Testing a local energy checked on a grid for a quartic potential on the line

(a) A particle on the line has H = −d²/dx² + V with V = x⁴/4 + |x|³/2 + 9x² (ħ²/2m = 1). E₀ is its lowest energy. The ground state has no node, so work among even states. By symmetry all formulas are written for x > 0. Let C be the least value of Hξ/ξ at x = 1/2, 1, 3/2 and 2, where ξ > 0 has −ξ′/ξ = x² + x. Prove or refute the claim E₀ ≥ C.
(b) As in (a), with V = x⁴/4 + |x|³ + 9x² and −ξ′/ξ = 3x²/2 + x/2.
(c) As in (a), with V = x⁴/4 + 9|x|³ + 9x² and −ξ′/ξ = 5x²/2.

Bounds are rounded outwards (lower ones down, upper ones up), and in the proof C is rounded towards E₀. Gaps and percentages come from the rounded numbers as printed.

(a) The local energy is x⁴/4 + x³/2 + 9x² + (2x + 1) − (x⁴ + 2x³ + x²) = −3x⁴/4 − 3x³/2 + 8x² + 2x + 1, with the values
  x = 1/2: −3/64 − 3/16 + 2 + 1 + 1 = 241/64
  x = 1: −3/4 − 3/2 + 8 + 2 + 1 = 35/4
  x = 3/2: −243/64 − 81/16 + 18 + 3 + 1 = 841/64
  x = 2: −12 − 12 + 32 + 4 + 1 = 13
so C = 241/64 > 3.765. But as x → 0 it tends to 1, which is lower, so Barta's inequality with ξ does not give C.

The state ψ = e^(−a²x²/2) has ⟨xⁿ⁺²⟩/⟨xⁿ⟩ = (n + 1)/(2a²) and ⟨x⟩ = 1/(√π·a), and kinetic energy a²/2. So ⟨H⟩ = a²/2 + 3/(16a⁴) + 1/(2√π·a³) + 9/(2a²), which has a minimum near a = 1.77, and a = 5/3 gives E₀ ≤ 25/18 + 243/10000 + 27/(250√π) + 81/50 < 3.095. That is less than C, so the claim is false.

A valid lower bound. For real W(x), integrating ‖ψ′ + Wψ‖² by parts gives H = A†A + U, with A = d/dx + W and U = V + W′ − W² (W(0) = 0 leaves no boundary term). As A†A ≥ 0, E₀ ≥ inf U, and a number lies under U if the difference can be written with no negative term. With W = bx² + ax, U = (1/4 − b²)x⁴ + (1/2 − 2ab)x³ + (9 − a²)x² + 2bx + a, and inf U is largest near a = 3.06 and b = 0.0633. For W = x²/16 + 49x/16,
  W′ = x/8 + 49/16 and W² = x⁴/256 + 49x³/128 + 2401x²/256
  U = 63x⁴/256 + 15x³/128 − 97x²/256 + x/8 + 49/16
  U − 4891/1600 = (x − 3/5)²(63x²/256 + 33x/80 + 7/600) + (19/1200)(x − 3/10)² ≥ 0
so E₀ ≥ 4891/1600 > 3.056.

So 3.056 ≤ E₀ ≤ 3.095, a gap of 1.3% of the zero-point energy. Numerically (uncertified) E₀ ≈ 3.0726. On the same scale the lower bound misses it by 0.54%, and the upper by 0.73%. C ≈ 3.7656 lies above the numerical E₀ by 23% of that scale.

(b) The local energy is x⁴/4 + x³ + 9x² + (3x + 1/2) − (9x⁴/4 + 3x³/2 + x²/4) = −2x⁴ − x³/2 + 35x²/4 + 3x + 1/2, with the values
  x = 1/2: −1/8 − 1/16 + 35/16 + 3/2 + 1/2 = 4
  x = 1: −2 − 1/2 + 35/4 + 3 + 1/2 = 39/4
  x = 3/2: −81/8 − 27/16 + 315/16 + 9/2 + 1/2 = 103/8
  x = 2: −32 − 4 + 35 + 6 + 1/2 = 11/2
so C = 4. But as x → 0 it tends to 1/2, which is lower, so Barta's inequality with ξ does not give C.

The state ψ = e^(−a²x²/2) has ⟨xⁿ⁺²⟩/⟨xⁿ⟩ = (n + 1)/(2a²) and ⟨x⟩ = 1/(√π·a), and kinetic energy a²/2. So ⟨H⟩ = a²/2 + 3/(16a⁴) + 1/(√π·a³) + 9/(2a²), which has a minimum near a = 1.79, and a = 7/4 gives E₀ ≤ 49/32 + 48/2401 + 64/(343√π) + 72/49 < 3.126. That is less than C, so the claim is false.

A valid lower bound. With W = ax, U = x⁴/4 + x³ + (9 − a²)x² + a, and inf U is largest near a = 3.11. For W = 25x/8,
  W′ = 25/8 and W² = 625x²/64
  U = x⁴/4 + x³ − 49x²/64 + 25/8
  U − 46/15 = x⁴/4 + x³ − 49x²/64 + 7/120 = x(x − 1/2)²(x/4 + 5/4) + (27/64)(x − 10/27)² + 1/2160 ≥ 0
so E₀ ≥ 46/15 > 3.066.

So 3.066 ≤ E₀ ≤ 3.126, a gap of 1.9% of the zero-point energy. Numerically (uncertified) E₀ ≈ 3.1228. On the same scale the lower bound misses it by 1.8%, and the upper by 0.10%. C = 4 lies above the numerical E₀ by 28% of that scale.

(c) The local energy is x⁴/4 + 9x³ + 9x² + 5x − 25x⁴/4 = −6x⁴ + 9x³ + 9x² + 5x, with the values
  x = 1/2: −3/8 + 9/8 + 9/4 + 5/2 = 11/2
  x = 1: −6 + 9 + 9 + 5 = 17
  x = 3/2: −243/8 + 243/8 + 81/4 + 15/2 = 111/4
  x = 2: −96 + 72 + 36 + 10 = 22
so C = 11/2 = 5.5. But as x → 0 it tends to 0, which is lower, so Barta's inequality with ξ does not give C.

The state ψ = e^(−a²x²/2) has ⟨xⁿ⁺²⟩/⟨xⁿ⟩ = (n + 1)/(2a²) and ⟨x⟩ = 1/(√π·a), and kinetic energy a²/2. So ⟨H⟩ = a²/2 + 3/(16a⁴) + 9/(√π·a³) + 9/(2a²), which has a minimum near a = 2.02, and a = 2 gives E₀ ≤ 2 + 3/256 + 9/(8√π) + 9/8 < 3.7715. That is less than C, so the claim is false.

A valid lower bound. With W = bx² + ax, U = (1/4 − b²)x⁴ + (9 − 2ab)x³ + (9 − a²)x² + 2bx + a, and inf U is largest near a = 3.69 and b = 0.501. For W = x²/2 + 37x/10,
  W′ = x + 37/10 and W² = x⁴/4 + 37x³/10 + 1369x²/100
  U = 53x³/10 − 469x²/100 + x + 37/10
  U − 92/25 = 53x³/10 − 469x²/100 + x + 1/50 = (53/10)x(x − 9/20)² + (2/25)(x − 1/2)² + 27x/4000 ≥ 0
so E₀ ≥ 92/25 = 3.68.

So 3.6800 ≤ E₀ ≤ 3.7715, a gap of 2.4% of the zero-point energy. Numerically (uncertified) E₀ ≈ 3.76589. On the same scale the lower bound misses it by 2.3%, and the upper by 0.15%. C = 5.5 lies above the numerical E₀ by 46% of that scale.